Interstitial ordering on the honeycomb lattice, with V₁, V₂, V₃ and Y

The infinite honeycomb lattice consists of the integer points (x, y) with x − y not divisible by 3, with metric R² = x² + xy + y². Each site has an occupation n = 0 or 1, and H = Σ V nᵢnⱼ + Σ Y nᵢnⱼnₖnₗ, counting each pair once, with couplings labelled by symmetry class. The particles model guest atoms in one gallery of prismatic sites, ignoring any lower symmetry of the host. Y acts on every image of the centred triangle (1,−1), (1,0), (2,0), (0,1) (1 per site).

class | R² | example | pairs per site
1 | 1 | (1,0) to (0,1) | 3/2
2 | 3 | (2,0) to (0,1) | 3
3 | 4 | (−1,0) to (1,0) | 3/2

Bound the least energy per site E₀ at each filling θ from 0 to 1, for (V₁, V₂, V₃, Y) = (4, 1, 1, −1), (12, 6, 5, −1), (12, 7, 5, 2), (20, 12, 11, 2) and (10, 6, 5, −1).

With spatial averages θ = ⟨n⟩, P = ⟨nᵢnⱼ⟩ and U = ⟨nᵢnⱼnₖnₗ⟩, the energy per site is E = (3/2)V₁P₁ + 3V₂P₂ + (3/2)V₃P₃ + YU. An inequality that holds in every state of a small cluster can be averaged over all the cluster's symmetry images. That makes it a linear constraint on these moments in any configuration, periodic or not. Below, a, b, c, … are the values on a cluster's sites, in order, and brackets give the classes of their pairs. Coexisting domains of two structures attain the chord between their points (θ, E). Kanamori's method proves a chord to be E₀ by writing E minus the chord as a sum of nonnegative terms.

For (4, 1, 1, −1), E = 6P₁ + 3P₂ + (3/2)P₃ − U. A search of periodic cells suggests these structures, with moments (θ, P₁, P₂, P₃, U):
I: the empty lattice; (0, 0, 0, 0, 0); E = 0
II: particles only at (0,1), with periods (3,0), (0,3) (6-site √3×√3 cell); (1/6, 0, 0, 0, 0); E = 0
III: particles only where x − y ≡ 1, 5 mod 9 (6-site cell); (1/3, 0, 1/9, 1/9, 0); E = 1/2
IV: particles only where x − y ≡ 1 mod 3 (2-site cell); (1/2, 0, 1/2, 0, 0); E = 3/2
V: vacancies only at (1,0), (0,2), with periods (3,0), (0,3) (6-site √3×√3 cell); (2/3, 1/3, 1/2, 1/3, 1/6); E = 23/6
VI: the full lattice; (1, 1, 1, 1, 1); E = 19/2

On the centred triangle a (1,−1), b (1,0), c (2,0), d (0,1), add these lines, whose means follow the arrows:
  ab + bc + bd → 3P₁
  −3abcd → −3U
Over 2⁴ states the least sum is 0, so L₁ = P₁ − U ≥ 0.
Chord I–II is exact, as E = L₁ + 5P₁ + 3P₂ + (3/2)P₃ ≥ 0.
On the regular hexagon a (1,0), b (2,0), c (0,1), d (2,1), e (0,2), f (1,2) [ab, ac, bd, ce, df, ef in class 1; ad, ae, bc, bf, cf, de in 2; af, be, cd in 3], the integer N = a+b+c+d+e+f has ⟨N⟩ = 6θ and ⟨N²⟩ = 6θ + 12P₁ + 12P₂ + 6P₃, so (N−1)(N−2) ≥ 0 gives L₂ = 1 − 6θ + 6P₁ + 6P₂ + 3P₃ ≥ 0.
Chord II–III is exact, as E − (3θ − 1/2) = L₁ + (1/2)L₂ + 2P₁ ≥ 0.
On a (1,0), b (2,0), c (0,1), d (0,2) [ab, ac, cd in 1; ad, bc in 2; bd in 3], N = a+b+c+d has ⟨N⟩ = 4θ and ⟨N²⟩ = 4θ + 6P₁ + 4P₂ + 2P₃, so (N−1)(N−2) ≥ 0 gives L₃ = 1 − 4θ + 3P₁ + 2P₂ + P₃ ≥ 0.
Chord III–IV is exact, as E − (6θ − 3/2) = L₁ + (3/2)L₃ + (1/2)P₁ ≥ 0.
On (−1,0), (1,0) [in class 3], L₄ = ⟨(1−a)(1−b)⟩ = 1 − 2θ + P₃ ≥ 0.
On (1,0), (0,1) [in class 1], L₅ = ⟨(1−a)(1−b)⟩ = 1 − 2θ + P₁ ≥ 0.
On the sites of L₃, N = a+b+c+d has ⟨N⟩ = 4θ and ⟨N²⟩ = 4θ + 6P₁ + 4P₂ + 2P₃, so (N−2)(N−3) ≥ 0 gives L₆ = 3 − 8θ + 3P₁ + 2P₂ + P₃ ≥ 0.
On the sites of L₁, add:
  −2(a + c + d) − 3b → −9θ
  2(ab + bc + bd) → 6P₁
  ac + ad + cd → 3P₂
  −3abcd → −3U
Over 2⁴ states the least sum is −3, so L₇ = 1 − 3θ + 2P₁ + P₂ − U ≥ 0.
Chord IV–V is exact, as E − (14θ − 11/2) = (1/2)L₄ + L₅ + L₆ + L₇ ≥ 0.
On the centred triangle a (1,−1), b (1,0), c (2,0), d (0,1) [ab, bc, bd in 1; ac, ad, cd in 2; abcd in U], L₈ = ⟨a(1−b)(1−c)(1−d) + (1−a)(1−c)(1−d) + (1−a)(1−b)(1−d) + (1−a)(1−b)(1−c)⟩ = 3 − 8θ + 3P₁ + 3P₂ − U ≥ 0.
Chord V–VI is exact, as E − (17θ − 15/2) = (3/2)L₄ + 3L₅ + L₈ ≥ 0.

So at chemical potential μ the ground state has θ = 1/6 for 0 < μ < 3, θ = 1/3 for 3 < μ < 6, θ = 1/2 for 6 < μ < 14 and θ = 2/3 for 14 < μ < 17. A linear program at fixed θ also bounds E₀, starting from the range that the one-site moment leaves each term alone (Fréchet's inequalities). The table gives its bound at the θ of II, III, IV and V as larger clusters are admitted, and the worst gap there, relative to the 17/16 by which IV beats a random arrangement with the same θ, which has E = 41/16.

θ | 1/6 | 1/3 | 1/2 | 2/3 | gap
each term alone (Fréchet) | −1/6 | −1/3 | −1/2 | 17/6 | 188%
plus L on ≤ 4 sites | 0 | 1/2 | 3/2 | 23/6 | 0
plus L on ≤ 6 sites | 0 | 1/2 | 3/2 | 23/6 | 0

For (12, 6, 5, −1), E = 18P₁ + 18P₂ + (15/2)P₃ − U. The candidates are:
I: θ = 0, E = 0
II: θ = 1/6, E = 0
VII: particles only where 4x − y ≡ 1, 11 mod 12 (8-site cell); (1/4, 0, 0, 1/6, 0); E = 5/4
III: θ = 1/3, E = 17/6
VIII: particles only where 4x − y ≡ 1, 2, 4, 11 mod 12 (8-site cell); (1/2, 1/6, 1/6, 1/3, 0); E = 17/2
IX: vacancies only where x − y ≡ 1, 5 mod 9 (6-site cell); (2/3, 1/3, 4/9, 4/9, 0); E = 52/3
X: vacancies only at (1,0), with periods (3,0), (0,3) (6-site √3×√3 cell); (5/6, 2/3, 2/3, 2/3, 1/3); E = 86/3
VI: θ = 1, E = 85/2

Chord I–II is exact, as E = L₁ + 17P₁ + 18P₂ + (15/2)P₃ ≥ 0.
Chord II–VII is exact, as E − (15θ − 5/2) = L₁ + (5/2)L₂ + 2P₁ + 3P₂ ≥ 0.
On the sites of L₁, add:
  −(a + b + c + d) → −4θ
  ab + bc + bd → 3P₁
  ac + ad + cd → 3P₂
  −3abcd → −3U
Over 2⁴ states the least sum is −1, so L₉ = 1 − 4θ + 3P₁ + 3P₂ − 3U ≥ 0.
Chord VII–III is exact, as E − (19θ − 7/2) = (5/2)L₂ + L₉ + 2U ≥ 0.
On the sites of L₂, N = a+b+c+d+e+f has ⟨N⟩ = 6θ and ⟨N²⟩ = 6θ + 12P₁ + 12P₂ + 6P₃, so (N−2)(N−3) ≥ 0 gives L₁₀ = 1 − 4θ + 2P₁ + 2P₂ + P₃ ≥ 0.
Chord III–VIII is exact, as E − (34θ − 17/2) = L₉ + (15/2)L₁₀ + 2U ≥ 0.
On the sites of L₂, N = a+b+c+d+e+f has ⟨N⟩ = 6θ and ⟨N²⟩ = 6θ + 12P₁ + 12P₂ + 6P₃, so (N−3)(N−4) ≥ 0 gives L₁₁ = 2 − 6θ + 2P₁ + 2P₂ + P₃ ≥ 0.
Chord VIII–IX is exact, as E − (53θ − 18) = L₈ + (15/2)L₁₁ ≥ 0.
On the sites of L₂, N = a+b+c+d+e+f has ⟨N⟩ = 6θ and ⟨N²⟩ = 6θ + 12P₁ + 12P₂ + 6P₃, so (N−4)(N−5) ≥ 0 gives L₁₂ = 10 − 24θ + 6P₁ + 6P₂ + 3P₃ ≥ 0.
Chord IX–X is exact, as E − (68θ − 28) = L₈ + (5/2)L₁₂ ≥ 0.
On (2,0), (0,1) [in class 2], L₁₃ = ⟨(1−a)(1−b)⟩ = 1 − 2θ + P₂ ≥ 0.
Chord X–VI is exact, as E − (83θ − 81/2) = (15/2)L₄ + 15L₅ + L₈ + 15L₁₃ ≥ 0.
So θ = 1/6 for 0 < μ < 15, θ = 1/4 for 15 < μ < 19, θ = 1/3 for 19 < μ < 34, θ = 1/2 for 34 < μ < 53, θ = 2/3 for 53 < μ < 68 and θ = 5/6 for 68 < μ < 83.

For (12, 7, 5, 2), E = 18P₁ + 21P₂ + (15/2)P₃ + 2U. The candidates are:
I: θ = 0, E = 0
II: θ = 1/6, E = 0
VII: θ = 1/4, E = 5/4
XI: particles only where x ≡ 0 mod 3 (6-site √3×√3 cell); (1/3, 1/9, 0, 1/9, 0); E = 17/6
VIII: θ = 1/2, E = 9
XII: vacancies only where x + y ≡ 0 mod 3 (6-site √3×√3 cell); (2/3, 4/9, 1/3, 4/9, 0); E = 55/3
XIII: vacancies only where 4x − y ≡ 1, 11 mod 12 (8-site cell); (3/4, 1/2, 1/2, 2/3, 0); E = 49/2
X: θ = 5/6, E = 95/3
VI: θ = 1, E = 97/2

Chord I–II is exact, as E = 18P₁ + 21P₂ + (15/2)P₃ + 2U ≥ 0.
Chord II–VII is exact, as E − (15θ − 5/2) = (5/2)L₂ + 3P₁ + 6P₂ + 2U ≥ 0.
Chord VII–XI is exact, as E − (19θ − 7/2) = (5/2)L₂ + L₉ + 3P₂ + 5U ≥ 0.
On (2,0), (0,1), (1,2) [all pairs in class 2], (a+b+c−1)(a+b+c−2) ≥ 0 gives L₁₄ = 1 − 3θ + 3P₂ ≥ 0.
Chord XI–VIII is exact, as E − (37θ − 19/2) = L₉ + (15/2)L₁₀ + L₁₄ + 5U ≥ 0.
Chord VIII–XII is exact, as E − (56θ − 19) = L₈ + (15/2)L₁₁ + L₁₄ + 3U ≥ 0.
Chord XII–XIII is exact, as E − (74θ − 31) = L₈ + (5/2)L₁₂ + 3L₁₃ + 3U ≥ 0.
On the sites of L₁, add:
  2(a + c + d) → 6θ
  −(ab + bc + bd) → −3P₁
  −2(ac + ad + cd) → −6P₂
  3abcd → 3U
Over 2⁴ states the least sum is 0, so L₁₅ = 2θ − P₁ − 2P₂ + U ≥ 0.
Chord XIII–X is exact, as E − (86θ − 40) = 5L₅ + (5/2)L₁₂ + 10L₁₃ + 2L₁₅ ≥ 0.
Chord X–VI is exact, as E − (101θ − 105/2) = (15/2)L₄ + 20L₅ + 25L₁₃ + 2L₁₅ ≥ 0.
So θ = 1/6 for 0 < μ < 15, θ = 1/4 for 15 < μ < 19, θ = 1/3 for 19 < μ < 37, θ = 1/2 for 37 < μ < 56, θ = 2/3 for 56 < μ < 74, θ = 3/4 for 74 < μ < 86 and θ = 5/6 for 86 < μ < 101. At θ = 1/2 the linear program's bound, with Fréchet's inequalities always kept, drops from 9 to 17/2 without L₁₄. No other single L matters there.

For (20, 12, 11, 2), E = 30P₁ + 36P₂ + (33/2)P₃ + 2U. The candidates are:
I: θ = 0, E = 0
II: θ = 1/6, E = 0
XIV: particles only at (0,1), (0,2), with periods (2,2), (−2,4) (8-site 2×2 cell); (1/4, 1/12, 0, 0, 0); E = 5/2
XI: θ = 1/3, E = 31/6
XV: particles only where x − y ≡ 1, 2 mod 6 (4-site cell); (1/2, 1/3, 1/6, 0, 0); E = 16
XII: θ = 2/3, E = 98/3
XIII: θ = 3/4, E = 44
X: θ = 5/6, E = 167/3
VI: θ = 1, E = 169/2

Chord I–II is exact, as E = 30P₁ + 36P₂ + (33/2)P₃ + 2U ≥ 0.
Chord II–XIV is exact, as E − (30θ − 5) = 5L₂ + 6P₂ + (3/2)P₃ + 2U ≥ 0.
On the centred triangle a (1,−1), b (1,0), c (2,0), d (0,1) [ab, bc, bd in 1; ac, ad, cd in 2], N = a−b+c+d has ⟨N⟩ = 2θ and ⟨N²⟩ = 4θ − 6P₁ + 6P₂, so N(N−1) ≥ 0 gives L₁₆ = θ − 3P₁ + 3P₂ ≥ 0.
Chord XIV–XI is exact, as E − (32θ − 11/2) = (11/2)L₂ + L₁₆ + 2U ≥ 0.
Chord XI–XV is exact, as E − (65θ − 33/2) = (33/2)L₁₀ + L₁₆ + 2U ≥ 0.
On the centred triangle a (1,−1), b (1,0), c (2,0), d (0,1) [ab, bc, bd in class 1; abcd in U], L₁₇ = ⟨ab(1−c)(1−d) + b(1−a)(1−d) + b(1−a)(1−c)⟩ = 2θ − 3P₁ + U ≥ 0.
Chord XV–XII is exact, as E − (100θ − 34) = (33/2)L₁₁ + L₁₄ + L₁₇ + U ≥ 0.
Chord XII–XIII is exact, as E − (136θ − 58) = (11/2)L₁₂ + 3L₁₃ + L₁₇ + U ≥ 0.
Chord XIII–X is exact, as E − (140θ − 61) = (11/2)L₁₂ + 6L₁₃ + (3/2)L₁₅ + (1/2)L₁₇ ≥ 0.
Chord X–VI is exact, as E − (173θ − 177/2) = (33/2)L₄ + 32L₅ + 40L₁₃ + 2L₁₅ ≥ 0.
So θ = 1/6 for 0 < μ < 30, θ = 1/4 for 30 < μ < 32, θ = 1/3 for 32 < μ < 65, θ = 1/2 for 65 < μ < 100, θ = 2/3 for 100 < μ < 136, θ = 3/4 for 136 < μ < 140 and θ = 5/6 for 140 < μ < 173.

For (10, 6, 5, −1), E = 15P₁ + 18P₂ + (15/2)P₃ − U. The candidates are:
I: θ = 0, E = 0
II: θ = 1/6, E = 0
XI: θ = 1/3, E = 5/2
XV: θ = 1/2, E = 8
XII: θ = 2/3, E = 16
XVI: vacancies only at (0,1), (0,2), with periods (2,2), (−2,4) (8-site 2×2 cell); (3/4, 7/12, 1/2, 1/2, 1/4); E = 85/4
X: θ = 5/6, E = 80/3
VI: θ = 1, E = 79/2

Chord I–II is exact, as E = L₁ + 14P₁ + 18P₂ + (15/2)P₃ ≥ 0.
On the centred triangle a (1,−1), b (1,0), c (2,0), d (0,1) [ac, ad, cd in class 2; abcd in U], ⟨ac(1−d) + ad(1−c) + 3acd(1−b) + cd(1−a)⟩ = 3P₂ − 3U, so L₁₈ = P₂ − U ≥ 0.
Chord II–XI is exact, as E − (15θ − 5/2) = (5/2)L₂ + L₁₈ + 2P₂ ≥ 0.
On the sites of L₁₈, L₁₉ = ⟨acd(1−b) + (1−a)(1−c)(1−d)⟩ = 1 − 3θ + 3P₂ − U ≥ 0.
Chord XI–XV is exact, as E − (33θ − 17/2) = (15/2)L₁₀ + L₁₉ ≥ 0.
Chord XV–XII is exact, as E − (48θ − 16) = (15/2)L₁₁ + L₁₉ ≥ 0.
Chord XII–XVI is exact, as E − (63θ − 26) = (5/2)L₁₂ + L₁₉ ≥ 0.
Chord XVI–X is exact, as E − (65θ − 55/2) = (3/2)L₄ + L₈ + 2L₁₂ + 3L₁₃ ≥ 0.
Chord X–VI is exact, as E − (77θ − 75/2) = (15/2)L₄ + 12L₅ + L₈ + 15L₁₃ ≥ 0.
So θ = 1/6 for 0 < μ < 15, θ = 1/3 for 15 < μ < 33, θ = 1/2 for 33 < μ < 48, θ = 2/3 for 48 < μ < 63, θ = 3/4 for 63 < μ < 65 and θ = 5/6 for 65 < μ < 77. At θ = 1/2 the linear program's bound drops from 8 to 47/6 without L₁₉. No other single L matters there.

The searches whose results were kept took 0.5 s.